Using the spin of an open shell in a 2-RDM bound: 7 electrons in 6 orbitals of the radical O=C1[C]=CO1

The radical C₃HO₂ (SMILES O=C1[C]=CO1, with its heavy atoms numbered from the left). It lies in the xy plane. Bond lengths in Å: C3–C4 1.33. We keep 7 electrons in 6 localized ROHF/6-31G orbitals of the doublet, and freeze the other 28. Filled in the mean field: 1 = σ(C3–C4), 2 = p(O1), 3 = πz(C3–C4). Half filled: 4 = sp(C3). Empty: 5 = πz*(C3–C4), 6 = σ*(C3–C4).

H = Σ h_pq E_pq + ½ Σ (pq|rs)(E_pq E_rs − δ_qr E_ps), where E_pq = a_p†a_q + b_p†b_q, and a and b annihilate up and down electrons. Our bounds are for this finite model, defined by these rounded integrals, with h_pq = h_qp, (pq|rs) = (qp|rs) = (rs|pq) and all others zero. Repulsion integrals under 4 were replaced by their mean field. All energies are in millihartree.
h11 = −3521, h22 = −2273, h33 = −2679, h44 = −2633, h55 = −2393, h66 = −2217, h12 = 9, h14 = 62, h16 = −137, h24 = 39, h26 = 16, h35 = −157, h46 = −42
(11|11) = 752, (11|22) = 190, (11|33) = 512, (11|44) = 464, (11|55) = 513, (11|66) = 673, (22|22) = 727, (22|33) = 197, (22|44) = 206, (22|55) = 195, (22|66) = 196, (33|33) = 454, (33|44) = 410, (33|55) = 461, (33|66) = 495, (44|44) = 607, (44|55) = 414, (44|66) = 477, (55|55) = 495, (55|66) = 517, (66|66) = 656
(13|13) = 65, (14|14) = 37, (15|15) = 27, (16|16) = 142, (34|34) = 23, (35|35) = 138, (36|36) = 27, (45|45) = 28, (46|46) = 38, (56|56) = 39
(11|12) = 7, (11|14) = −45, (11|16) = 5, (11|24) = −9, (11|26) = −11, (11|46) = 38, (22|14) = −6, (22|16) = 11, (22|24) = 22, (22|26) = 15, (22|35) = 22, (22|46) = −9, (33|14) = −16, (33|16) = 11, (33|24) = −10, (33|26) = −7, (33|35) = 12, (33|46) = 12, (44|14) = 35, (44|16) = 92, (44|24) = −22, (44|35) = 114, (44|46) = −24, (55|14) = −19, (55|16) = −11, (55|24) = −11, (55|26) = −7, (55|35) = −16, (55|46) = 15, (66|12) = 5, (66|14) = −36, (66|16) = 9, (66|24) = −12, (66|26) = −9, (66|35) = 4, (66|46) = 21
(12|16) = −4, (12|35) = −5, (13|25) = −4, (13|34) = 8, (13|45) = 22, (13|56) = 46, (14|16) = 30, (14|35) = 28, (14|46) = 8, (15|34) = 12, (15|36) = 26, (15|45) = 7, (15|56) = −4, (16|26) = 4, (16|35) = 105, (16|46) = −26, (24|35) = −7, (26|35) = 4, (34|36) = 8, (34|45) = 23, (35|46) = −30, (36|45) = 4, (45|56) = 13

How cheaply can we narrow the window on the energy E of the lowest doublet, and how much comes from its spin alone? The variational 2-RDM (two-electron reduced density matrix) lower bound, or bootstrap, is a semidefinite program. Its unknowns are the one- and two-body moments (expectation values), and it minimizes ⟨H⟩ under conditions that the true state meets. The moments that it finds, the minimizer, need not be those of any state. They can be taken real, and averaged over spin rotations and the changes of orbitals' signs that leave H unchanged. For an open shell, averaging over rotations makes the program smaller but the bound weaker. We start with the sum rules ⟨N⟩ = 7, ⟨E_pq N⟩ = 7⟨E_pq⟩ and ⟨S²⟩ = ¾, and with ⟨O†O⟩ ≥ 0 for every O that removes two electrons (the P condition), adds two (Q) or moves one (G). Our plan from the start is to take the state with Sz = S in place of the average over rotations. In the first step we compare that with some cheap conditions, and then we set a target for the gap. At each later step we try further conditions, going on to larger ones, up to a limit, if none gains much. We shortlist them by their results, and from that list keep the cheapest that meets the target, or else the cheapest that gains at least three quarters as much as the best.

For orbital 1, say, α1 = a1†a1, β1 = b1†b1, α1′ = 1 − α1, n1 = E11, m1 = 2 − n1, S1 is its spin, and s1 and d1 project on single and double occupation. A configuration lists the number of electrons in each orbital. The upper bound comes from a trial state, here the lowest doublet eigenvector, at −12135.737. Its main configurations, with their weights rounded down, are 222100 94.3%, 220120 2.9%, 221110 1.3%, 121111 0.74%, 022102 0.24%, 121210 0.09%. Numbers are computed in floating point unless they are called proved. Proved bounds are rounded outwards. Unproved energies and gains can be off by 1 in their last digit, as we round them so that they add up. Working uses the printed numbers, an expectation value given without working uses the unrounded moments, and a 0 may be a small number rounded.

Step 1. P, Q and G give −12142.463, which leaves a gap of 6.726. We show a few of the moments, rounded, in units of 10⁻⁴. We mostly pick ones that differ a lot from the trial state's, or that a test below depends on.
moment | meaning | trial state | minimizer
d6 | σ*(C3–C4) doubly occupied | 31 | 46
m3n5 | holes in πz(C3–C4) times electrons in πz*(C3–C4) | 1438 | 1746
S3·S4 | spin correlation of πz(C3–C4) and sp(C3) | −44 | 11
S3·S5 | spin correlation of πz(C3–C4) and πz*(C3–C4) | −18 | 4
S5·S6 | spin correlation of πz*(C3–C4) and σ*(C3–C4) | −36 | −69
E53² | a pair from πz(C3–C4) to πz*(C3–C4) | −3380 | −3644
E43E54 | electrons from πz(C3–C4) to sp(C3) and from sp(C3) to πz*(C3–C4) | −1505 | −2099
Against the trial state, the minimizer changes the terms of H that move no electrons by +7.01. Among the others, it saves most on moving a pair from πz(C3–C4) to πz*(C3–C4) (−3.64), then two electrons from σ(C3–C4) and πz(C3–C4) to πz*(C3–C4) and σ*(C3–C4) (−3.00), then an electron from πz(C3–C4) to πz*(C3–C4) (−3.00).

In this step we search separately for inequalities that involve the total spin, and reserve up to two numbered tests for them, even if other kinds of test promise more. To find the other numbered tests, we scan thousands of simple inequalities and equations at the minimizer, and pick a few that it breaks, favouring short ones with a large estimated gain. For contrast, we sometimes add one that it meets.

(1) Let T = S1 + S3, the spin of σ(C3–C4) and πz(C3–C4), and R = S − T. They must couple to spin ½, so T·S = ½(S² + T² − R²) is 0 if T² = 0, and otherwise has these ranges: T² = ¾, −¼ to ¾; T² = 2, −½ to 1. So T² − T·S ≥ 0.
⟨T·R⟩ = ⟨S1·S2 + S1·S4 + S1·S5 + S1·S6 + S2·S3 + S3·S4 + S3·S5 + S3·S6⟩ = 0 + 18 + 28 + (−42) + 0 + 11 + 4 + 23 = 42
With T·S = T² + T·R, ⟨T² − T·S⟩ = ⟨−T·R⟩ = −42, which is impossible. The trial state gives 65.

Erdahl's T1 condition is ⟨O†O + OO†⟩ ≥ 0 for any sum O of products of three annihilators. The three-body terms cancel.
(2) This tests the amplitude for moving an electron from πz(C3–C4) to πz*(C3–C4) with the T1 operators u = a3b4a5, v = a3b3a4 and w = a4a5b5, writing (u,v) for ⟨u†v + vu†⟩.
(u,u) = ⟨α3β4α5 + α3′β4′α5′⟩ = ⟨α3′ − α3′β4 − α3′α5 + β4α5⟩ = 484 − 245 − 435 + 269 = 73
(v,v) = ⟨α3β3α4 + α3′β3′α4′⟩ = ⟨α4 + α3′β3′ − α3′α4 − β3′α4⟩ = 5010 + 398 − 238 − 245 = 4925
(w,w) = ⟨α4α5β5 + α4′α5′β5′⟩ = ⟨1 − α4 − α5 − β5 + α4α5 + α4β5 + α5β5⟩ = 10000 − 5010 − 478 − 478 + 201 + 269 + 398 = 4902
(u,v) = ⟨a5†b4†b3a4⟩ = −741
(u,w) = ⟨−a4†b5†b4a3⟩ = 741
(v,w) = ⟨a5†b5†b3a3⟩ = −1822
For O = 10u + v − w, (O,O) = 100(73) + 4925 + 4902 + 20(−741) − 20(741) − 2(−1822) = −8869, which is impossible. The trial state gives 1218.

(3) The spin of σ*(C3–C4) can't pair fully with σ(C3–C4) and πz*(C3–C4) at once. They have spin j ≤ 1, and its product with a spin ½ is at least −(j + 1)/2. So S6·(S1 + S5) ≥ −s6.
⟨s6 + S1·S6 + S5·S6⟩ = 77 + (−42) + (−69) = −34, which is impossible. The trial state gives 13.8. Mixing in 34/47.8 ≈ 71% of the trial state would repair it, so alone it can close at most that much of the gap.

T2 is like T1, but for products of a creator followed by two annihilators. T2′ extends T2 by letting each of its two squares add its own single annihilators, on any of the same orbitals, to O. Braces limit O to some orbitals. Three sets in braces give the orbitals for each of O's three factors. We can ask that a few orbitals have a positive reduced density matrix, with only the electron numbers and spins that the other orbitals can complete. Its higher moments are new unknowns, shared with any other condition on those orbitals.
A condition's cost is its number of Lagrange multipliers: one for an equation or inequality, and r(r + 1)/2 for each spin block with r rows, which makes 2034 for P, Q and G. Its least eigenvalue is that of its matrix at the current minimizer, in the moments' units, with a row for each distinct product of operators. Its gain is the rise in the bound when we add it and solve again. A density matrix has a row for each allowed state. Higher moments are chosen to make the least eigenvalue as large as possible, even where kept conditions share them.
Instead of averaging over rotations, we can take the member |ψ⟩ of the multiplet with Sz = S. Its up and down moments are then separate unknowns, the sum rules say that N↑ − 4, N↓ − 3 and S₊ = Σ a_p†b_p annihilate it, and each block has one change in Sz instead of one spin.
To search for good orbitals for a type of condition, we estimate the gains of many choices, solve with up to three of the most promising, and list the best. Other candidates may just take the orbitals of a numbered test. In all we solve with 13 conditions, and list 9.
condition | cost | least eigenvalue | gain
(3) alone | 1 | – | 0.313
T2 on {4}†{3,5}{3,5} | 11 | −134 | 1.332
(1) for every choice of orbitals | 15 | – | 0.086
T1 on {3,4,5} | 37 | −142 | 1.481
T2′ on {4}†{3,5}{3,5} | 56 | −134 | 1.332
(2) for every choice of orbitals | 60 | – | 1.263
density matrix of {1,5,6} | 104 | −1.5 | 0.546
T1 on {1,4}{1,6}{3,5} | 126 | −74 | 1.965
P, Q and G for Sz = S | 5772 | – | 4.983
Taking Sz = S gains most in this table, but we put a low cap on the others' cost. Adding all of T1 instead would gain 5.606 at a cost of 2695. As planned, we take Sz = S from now on, and the gap falls to 1.743. We set a target of 0.2.

Step 2. The unit is now 10⁻⁵.
moment | meaning | trial state | minimizer
m1n6 | holes in σ(C3–C4) times electrons in σ*(C3–C4) | 1964 | 2301
α3 − β3 | spin density of πz(C3–C4) | 1155 | 1279
α4 − β4 | spin density of sp(C3) | 97977 | 97750
S1·S5 | spin correlation of σ(C3–C4) and πz*(C3–C4) | 205 | 272
S3·S5 | spin correlation of πz(C3–C4) and πz*(C3–C4) | −182 | −75

(4) In a doublet, the spins of sp(C3) and πz*(C3–C4) are correlated equally along every axis, since S4·S5 − 3 S4z S5z has spin 2, which can't couple ½ to ½.
⟨S4·S5 − 3 S4z S5z⟩ = ⟨−½ α4α5 + ½ β4α5 + ½ α4β5 − a4†b5†b4a5 − ½ β4β5⟩ = −½(3787) + ½(1123) + ½(3989) − 686 − ½(28) = −37.5, which is impossible.

(5) X = n5 − m3, the electrons in πz(C3–C4) and πz*(C3–C4) less 2, takes integer values, so X² ≥ X.
⟨X⟩ = ⟨n5 − m3⟩ = 8892 − 8877 = 15
⟨X²⟩ = ⟨α3′ + β3′ + α5 + β5 + 2 α3′β3′ − 2 α3′α5 − 2 β3′α5 − 2 α3′β5 − 2 β3′β5 + 2 α5β5⟩ = 3799 + 5078 + 4835 + 4057 + 2(3253) − 2(3747) − 2(4309) − 2(3277) − 2(3994) + 2(3245) = 111
⟨½X(X − 1)⟩ = ½(111) − ½(15) = 48, so it holds. The trial state gives 85.

(6) The spin of πz*(C3–C4) can couple to σ(C3–C4) only while that holds one electron, and S1·S5 is −¾ in a singlet and ¼ in a triplet. So S1·S5 ≤ ¼ s1.
⟨¼ s1 − S1·S5⟩ = ¼(852) − 272 = −59, which is impossible. The trial state gives 17.3.

(7) This tests the amplitude for moving an electron from σ(C3–C4) to sp(C3) with the T1 operators u = a1b1a6, v = a1a4b6 and w = a1b3a5.
(u,u) = ⟨α1β1α6 + α1′β1′α6′⟩ = ⟨α6 + α1′β1′ − α1′α6 − β1′α6⟩ = 851 + 390 − 703 − 471 = 67
(v,v) = ⟨α1α4β6 + α1′α4′β6′⟩ = ⟨α1′ − α1′α4 − α1′β6 + α4β6⟩ = 788 − 747 − 435 + 644 = 250
(w,w) = ⟨α1β3α5 + α1′β3′α5′⟩ = ⟨α5 + α1′β3′ − α1′α5 − β3′α5⟩ = 4835 + 435 − 238 − 4309 = 723
(u,v) = ⟨−a4†b6†b1a6⟩ = 163
(u,w) = ⟨a6†b1†b3a5⟩ = −139
(v,w) = ⟨−a4†b6†b3a5⟩ = −10
For O = 6u − 3v + w, (O,O) = 36(67) + 9(250) + 723 − 36(163) + 12(−139) − 6(−10) = −2091, which is impossible. The trial state gives 1173. So alone it can close at most 2091/3264 ≈ 64% of the gap.

Spin-resolved P, Q and G count only the part of O|ψ⟩ whose spin equals its Sz = M ≥ 0. With O′ = [S₊, O] and O″ = [S₊, O′], its squared norm is ⟨O†O⟩ − ⟨O′†O′⟩/(2M + 2) + ⟨O″†O″⟩/(2(2M + 2)(2M + 3)). The quadrupole sum rules say that all two-body operators of spin 2 have zero expectation in a doublet.
We solve with 23 conditions, and list 12. From a long list like this one we also drop some at random, but never the best of all.
condition | cost | least eigenvalue | gain
(7) alone | 1 | – | 0.026
(5) alone | 1 | – | 0.000
(7) with any coefficients | 6 | −46 | 0.026
density matrix of {1,5} | 26 | – | 0.023
T1 on {1,4,6} | 92 | −71 | 0.066
quadrupole sum rules | 120 | – | 0.103
T1 on {6}{1,4,5}{1,5,6} | 222 | −96 | 0.116
T1 on {1,3,4,6} | 620 | −76 | 0.216
density matrices of {1,3,5}, {1,4,6} and {1,5,6} | 654 | – | 0.458
spin-resolved Q | 786 | −27 | 0.034
spin-resolved P | 786 | −22 | 0.037
spin-resolved G | 3294 | −61 | 0.195
We keep the density matrices of {1,3,5}, {1,4,6} and {1,5,6}, and the gap falls to 1.285.

Step 3. The unit is now 10⁻⁴.
moment | meaning | trial state | minimizer
n5 | electrons in πz*(C3–C4) | 837 | 871
m3n5 | holes in πz(C3–C4) times electrons in πz*(C3–C4) | 1438 | 1504
α3 − β3 | spin density of πz(C3–C4) | 115 | 124
α4 − β4 | spin density of sp(C3) | 9798 | 9783
E61² | a pair from σ(C3–C4) to σ*(C3–C4) | −1038 | −1134

(8) In a doublet, the spins of sp(C3) and σ*(C3–C4) are correlated equally along every axis, since 3 S4z S6z − S4·S6 has spin 2, which can't couple ½ to ½.
⟨3 S4z S6z − S4·S6⟩ = ⟨½ α4α6 − ½ β4α6 − ½ α4β6 + a4†b6†b4a6 + ½ β4β6⟩ = ½(73) − ½(9) − ½(70) + 0 + ½(2) = −2, which is impossible.

(9) This tests the amplitude for moving two electrons from πz(C3–C4) and πz*(C3–C4) to σ(C3–C4) and σ*(C3–C4) with the T1 operators u = a3a5b5, v = a1a5b6, w = a3a6b6 and x = a3b4a6.
(u,u) = ⟨α3α5β5 + α3′α5′β5′⟩ = ⟨α3′ − α3′α5 − α3′β5 + α5β5⟩ = 3
(v,v) = ⟨α1α5β6 + α1′α5′β6′⟩ = ⟨α1′ − α1′α5 − α1′β6 + α5β6⟩ = 48
(w,w) = ⟨α3α6β6 + α3′α6′β6′⟩ = ⟨α3′ − α3′α6 − α3′β6 + α6β6⟩ = 359
(x,x) = ⟨α3β4α6 + α3′β4′α6′⟩ = ⟨α3′ − α3′β4 − α3′α6 + β4α6⟩ = 349
(u,v) = ⟨a1†b6†b5a3⟩ = −15
(u,w) = ⟨a6†b6†b5a5⟩ = 29
(u,x) = ⟨−a5†b5†b4a6⟩ = −22
(v,w) = ⟨a3†a6†a5a1⟩ = −124
(v,x) = 0
(w,x) = ⟨b6†b4α3′ − b6†b4α6⟩ = 6
For O = 18u + 10v + 2w + x, (O,O) = 324(3) + 100(48) + 4(359) + 349 + 360(−15) + 72(29) + 36(−22) + 40(−124) + 20(0) + 4(6) = −1483, which is impossible. The trial state gives 534.

We solve with 31 conditions, and list 12.
condition | cost | least eigenvalue | gain
(9) with any coefficients | 10 | −3.1 | 0.013
quadrupole sum rules | 120 | – | 0.096
T1 on {1,3}{5,6}{4,5,6} | 548 | −7.2 | 0.116
T1 on {1,3,4,6} | 620 | −4.4 | 0.047
T1 on {1,3,5,6} | 620 | −6.3 | 0.162
spin-resolved P | 786 | −1.3 | 0.014
spin-resolved Q | 786 | −1.8 | 0.028
T2′ on {1,4,6}†{3,5}{3,4,5} | 1982 | −8.0 | 0.049
T1 on {1,5,6}{1,3,5,6}{3,4,5,6} | 2180 | −12 | 0.711
T1 on {1,3,4,5,6} | 2660 | −12 | 0.762
spin-resolved G | 3294 | −6.6 | 0.160
T2′ on {1,3,4,5,6}†{3,5}{3,5,6} | 4530 | −9.7 | 0.179
We keep T1 on {1,5,6}{1,3,5,6}{3,4,5,6}, and the gap falls to 0.574.

Step 4. The unit is now 10⁻⁵.
moment | meaning | trial state | minimizer
m2 | holes in p(O1) | 13 | 56
s4 | sp(C3) singly occupied | 99776 | 99728
α2 − β2 | spin density of p(O1) | 10 | 47
α4 − β4 | spin density of sp(C3) | 97977 | 97902
E61E53 | electrons from σ(C3–C4) to σ*(C3–C4) and from πz(C3–C4) to πz*(C3–C4) | −15049 | −15607
Against the trial state, the minimizer changes the terms of H that move no electrons by +1.13. Among the others, it saves most on moving two electrons from σ(C3–C4) and πz(C3–C4) to πz*(C3–C4) and σ*(C3–C4) (−0.98).

(10) In a doublet, the spins of p(O1) and sp(C3) are correlated equally along every axis, since 3 S2z S4z − S2·S4 has spin 2, which can't couple ½ to ½.
⟨3 S2z S4z − S2·S4⟩ = ⟨−½ α2′α4 + ½ β2′α4 + ½ α2′β4 + a2†b4†b2a4 − ½ β2′β4⟩ = −½(5) + ½(39) + ½(0) + 0 − ½(44) = −5, which is impossible.

We solve with 11 conditions, and list 10.
condition | cost | least eigenvalue | gain
quadrupole sum rules | 120 | – | 0.041
density matrix of {1,2,4} | 218 | – | 0.000
spin-resolved Q | 786 | −7.8 | 0.007
spin-resolved P | 786 | −4.7 | 0.002
density matrices of {1,2,3}, {1,2,4}, {1,2,5} and {1,2,6} | 872 | – | 0.001
spin-resolved G | 3294 | −30 | 0.024
T1 on {3,4,6}{4,5,6}{1,2,3,5,6} | 4432 | −19 | 0.064
all of T1 | 8610 | −27 | 0.154
T2′ on {3,4,5,6} | 9912 | −12 | 0.009
T2 on {1,3,4,5,6}†{1,3,5,6}{1,3,4,5,6} | 31620 | −52 | 0.321
We keep T2 on {1,3,4,5,6}†{1,3,5,6}{1,3,4,5,6}, and the gap falls to 0.253.

Step 5.
moment | meaning | trial state | minimizer
m2 | holes in p(O1) | 13 | 42
m2n5 | holes in p(O1) times electrons in πz*(C3–C4) | 10 | 48
α4 − β4 | spin density of sp(C3) | 97977 | 97938
α5 − β5 | spin density of πz*(C3–C4) | 669 | 688
E61E53 | electrons from σ(C3–C4) to σ*(C3–C4) and from πz(C3–C4) to πz*(C3–C4) | −15049 | −15202

(11) In a doublet, the spins of σ(C3–C4) and p(O1) are correlated equally along every axis, since S1·S2 − 3 S1z S2z has spin 2, which can't couple ½ to ½.
⟨S1·S2 − 3 S1z S2z⟩ = ⟨−½ α1′α2′ + ½ β1′α2′ + ½ α1′β2′ − a1†b2†b1a2 − ½ β1′β2′⟩ = −½(4) + ½(6) + ½(4) − 3 − ½(7) = −3.5, which is impossible.

We solve with 9 conditions, and list 8.
condition | cost | least eigenvalue | gain
quadrupole sum rules | 120 | – | 0.018
density matrix of {1,2,4} | 218 | – | 0.001
spin-resolved P | 786 | −1.9 | 0.001
spin-resolved Q | 786 | −4.0 | 0.003
density matrices of {1,2,3}, {1,2,4}, {1,2,5} and {1,2,6} | 872 | – | 0.003
spin-resolved G | 3294 | −35 | 0.010
all of T1 | 8610 | −12 | 0.045
T2′ on {1,2,3,4,5}†{3,5,6}{1,2,4,5,6} | 44666 | −37 | 0.099
We keep T2′ on {1,2,3,4,5}†{3,5,6}{1,2,4,5,6}, and the gap falls to 0.154.

That meets the target. All three spin-resolved conditions and the quadrupole sum rules, in place of our additions, would leave 1.362. Leaving out each addition in turn would lose 0.004, 0.001, 0.081 and 0.099. So T1 on {1,5,6}{1,3,5,6}{3,4,5,6}, the costliest that the target can spare, could now be dropped, which would save 2180 and leave a gap of 0.155. For comparison, P, Q and G for Sz = S would leave 0.422 with all of T1 at a cost of 8610, or 0.026 with all of T2′ at a cost of 109632.

For the conditions that we kept, the Lagrange multipliers write H as a constant plus terms with nonnegative expectation values (a sum-of-squares certificate, too long to print). Rounding them and the trial state, checking in exact arithmetic and rounding the result outwards proves −12135.891 ≤ E ≤ −12135.736.
Evaluating the certificate in the trial state shows where the remaining gap is, rounded so as to add up: 0.003 in P, 0.007 in Q, 0.054 in G, 0.003 in the density matrices of {1,3,5}, {1,4,6} and {1,5,6}, 0.003 in T1 on {1,5,6}{1,3,5,6}{3,4,5,6}, 0.047 in T2 on {1,3,4,5,6}†{1,3,5,6}{1,3,4,5,6} and 0.037 in T2′ on {1,2,3,4,5}†{3,5,6}{1,2,4,5,6}.